Weighted clusters for the transverse-field Ising ferromagnet on a bond-depleted face-centred cubic lattice, J = (−0.8, −1), h = 6

Spins 1/2 with Pauli matrices X, Y, Z sit on an infinite face-centred cubic lattice with 1/6 of its bonds removed. Its 3D cell has two sites (A1, A2), and A2(1,0,0) is A2 shifted by (1,0,0) cells. Each cell's ten bonds form two symmetry classes:
class 1, J₁ = −0.8: A1–A2, A1–A2(1,0,0), A1–A2(0,−1,0), A1–A2(0,0,−1), A1–A2(1,−1,0), A1–A2(1,0,−1), A1–A2(0,−1,−1), A1–A2(1,−1,−1) (making a connected net)
class 2, J₂ = −1: A1–A1(1,0,0), A2–A2(0,1,0) (making chains)
H = Σ J ZᵢZⱼ − h Σ Xᵢ counts each bond once, with h = 6. Bound the ground-state energy per site, e.

Bounds are rounded outwards (lower ones down, upper ones up), and a tiny safety margin can shift even round values. Gaps and percentages come from the printed numbers.

Let z₁, z₂ be the means of ⟨ZZ⟩ over each class and x that of ⟨X⟩ over the sites. Then e = −3.2 z₁ − z₂ − 6x. A site's X term anticommutes with its half of its bonds, of norm 4.2. Their squares add, so e ≥ −√(6² + 4.2²) ≥ −7.3240.

Any state bounds e from above. These repeat a unit along the given cell vectors, perhaps with commuting or disjoint gates on top, so that interval arithmetic can evaluate them on the infinite lattice.
optimized unit | repeated by | e ≤
two unentangled spins | (1,0,0) (0,1,0) (0,0,1) | −6.3428
two spins with 10 commuting gates exp(−iθSᶻSᶻ), one a bond, in local axes | (1,0,0) (0,1,0) (0,0,1) | −6.3766
one 16-site cluster | (2,0,−1) (1,1,1) (0,2,−1) | −6.3590
one 16-site cluster joined by four 4-site gates | (2,−1,1) (1,2,0) (1,−1,−1) | −6.3699

For Anderson's cluster bound, spread one cell's total couplings, −6.4 for z₁, −2 for z₂ and −12 for x, over the matching terms in a cluster, to make an operator W. Averaged over its symmetry copies, ⟨W⟩ = 2e in the ground state, so e ≥ λ/2 for its lowest eigenvalue λ. The weights can be tuned, and other terms added with weights that cancel over equivalent places, since neither changes that average. These are six of 50 clusters tried with tuned weights, each the best trade-off of bound and simplicity in its size range, except IV, picked as a weaker contrast:
I, a tetrahedron with one of its 24 neighbours: A1, A2, A1(−1,0,0), A2(0,−1,0), A2(0,−1,−1)
II, a triangle with four of its 20 neighbours: A1, A2, A1(−1,0,0), A2(0,−1,0), A2(0,1,0), A1(0,1,0), A1(−1,1,0)
III, a triangle with six of its 20 neighbours: A1, A2, A1(−1,0,0), A2(0,−1,0), A2(0,1,0), A1(0,1,0), A1(−1,1,0), A1(0,0,1), A1(−1,0,1)
IV, a class-2 bond with four of its 14 neighbours and four further sites: A1, A1(1,0,0), A2(1,0,0), A2(1,−1,0), A2(1,0,−1), A2(1,−1,−1), A1(0,1,0), A1(0,−1,0), A1(1,1,0), A1(1,−1,0)
V, A1 with its ten neighbours: A1, A1(1,0,0), A1(−1,0,0), A2, A2(1,0,0), A2(0,−1,0), A2(0,0,−1), A2(1,−1,0), A2(1,0,−1), A2(0,−1,−1), A2(1,−1,−1)
VI, A1 with its ten neighbours and two further sites: A1, A1(1,0,0), A1(−1,0,0), A2, A2(1,0,0), A2(0,−1,0), A2(0,0,−1), A2(1,−1,0), A2(1,0,−1), A2(0,−1,−1), A2(1,−1,−1), A1(0,1,0), A1(0,−1,0)

The table has certified lower bounds on e, with the number of free weights in brackets. The gap is from a row's best bound to the best trial state's energy, relative to that energy's magnitude, 6.3766.
cluster | sites | bonds by class | equal weights | tuned weights | added pair terms | added three-site terms | gap | seconds
I | 5 | 6+2 | −6.7418 | −6.6808 (6) | −6.6807 (12) | −6.6807 (33) | 4.8% | 0.1
II | 7 | 8+4 | −6.6956 | −6.5668 (4) | −6.5659 (8) | −6.5659 (20) | 3.0% | 0.3
III | 9 | 12+5 | −6.6680 | −6.4971 (14) | −6.4961 (38) | not run | 1.9% | 2
IV | 10 | 16+5 | −6.5942 | −6.5247 (5) | −6.5183 (11) | −6.5182 (37) | 2.2% | 2
V | 11 | 16+6 | −6.6528 | −6.4565 (4) | −6.4550 (8) | −6.4547 (30) | 1.2% | 3
VI | 13 | 24+6 | −6.5609 | −6.4436 (6) | −6.4357 (21) | not run | 0.93% | 8
On VI, tuned weights close 64% of the gap from −6.5609 and added pair terms 4.3%. The 9 sites of III beat the 10 of IV by 0.0221.

Number the sites of V from 1 to 11. Each row's terms share its weight evenly.
for | terms | equal weight | mean in a ground state of that W | tuned weight
z₁ | 1–4, 1–5, 1–6, 1–7, 1–8, 1–9, 1–10, 1–11 | −3.2 | 0.453 | −6.4
z₁ | 2–5, 2–8, 2–9, 2–11, 3–4, 3–6, 3–7, 3–10 | −3.2 | 0.414 | 0
z₂ | 1–2, 1–3 | −2/3 | 0.536 | −1.9
z₂ | 4–6, 5–8, 7–10, 9–11 | −4/3 | 0.362 | −0.1
x | 1 | −12/11 | 0.587 | −6.8
x | 2, 3 | −24/11 | 0.758 | −1.2
x | 4, 5, 6, 7, 8, 9, 10, 11 | −96/11 | 0.848 | −4
Equal weights let x be 0.587 on site 1 but 0.848 on the equivalent site 4. Tuning gives these two terms the weights −6.8 and −0.50, and both means become 0.797 in a mixture of the tuned W's lowest states. With these rounded weights, interval Cholesky factorization proves W ≥ −12.9130, so e ≥ −6.4565.

The best lower bound is the table's entry for VI with added pair terms, whose certificate isn't printed. So −6.4357 ≤ e ≤ −6.3766, which is 0.0338 to 0.0929 below the unentangled state's −6.3428. Quantum Monte Carlo on 1200 sites at temperature 1/10 gives an uncertified −6.3769 ± 0.0019, 99% of the way from the lower bound to the upper.
uncertified mean | optimum of cluster VI | best trial state | difference × coefficient in e
z₁ | 0.3966 | 0.4623 | −0.2102
z₂ | 0.4029 | 0.4677 | −0.0648
x | 0.7940 | 0.7383 | 0.3342
The last column adds up to 0.0592, which differs from cluster VI's gap of 0.0591 owing to rounding.

Retuning cluster V, without added terms, at other values of h gives these bounds, beside its uncertified means:
h | e ≥ | z₁ | z₂ | x
0 | −4.2001 | 1.00 | 1.00 | 0.00
2 | −4.4388 | 0.94 | 0.94 | 0.24
4 | −5.1663 | 0.76 | 0.76 | 0.49
8 | −8.2278 | 0.17 | 0.18 | 0.94
10 | −10.1491 | 0.09 | 0.10 | 0.97
14 | −14.0885 | 0.05 | 0.06 | 0.99
Used as a trial state at another h, the original ground state has energy e + (−x)(h − 6), which can't be below that row's bound. Since e ≤ −6.3766, h = 8 gives x ≤ (−8.2278 + 6.3766)/(−2) ≤ 0.926 and h = 4 gives x ≥ (−5.1663 + 6.3766)/2 ≥ 0.605.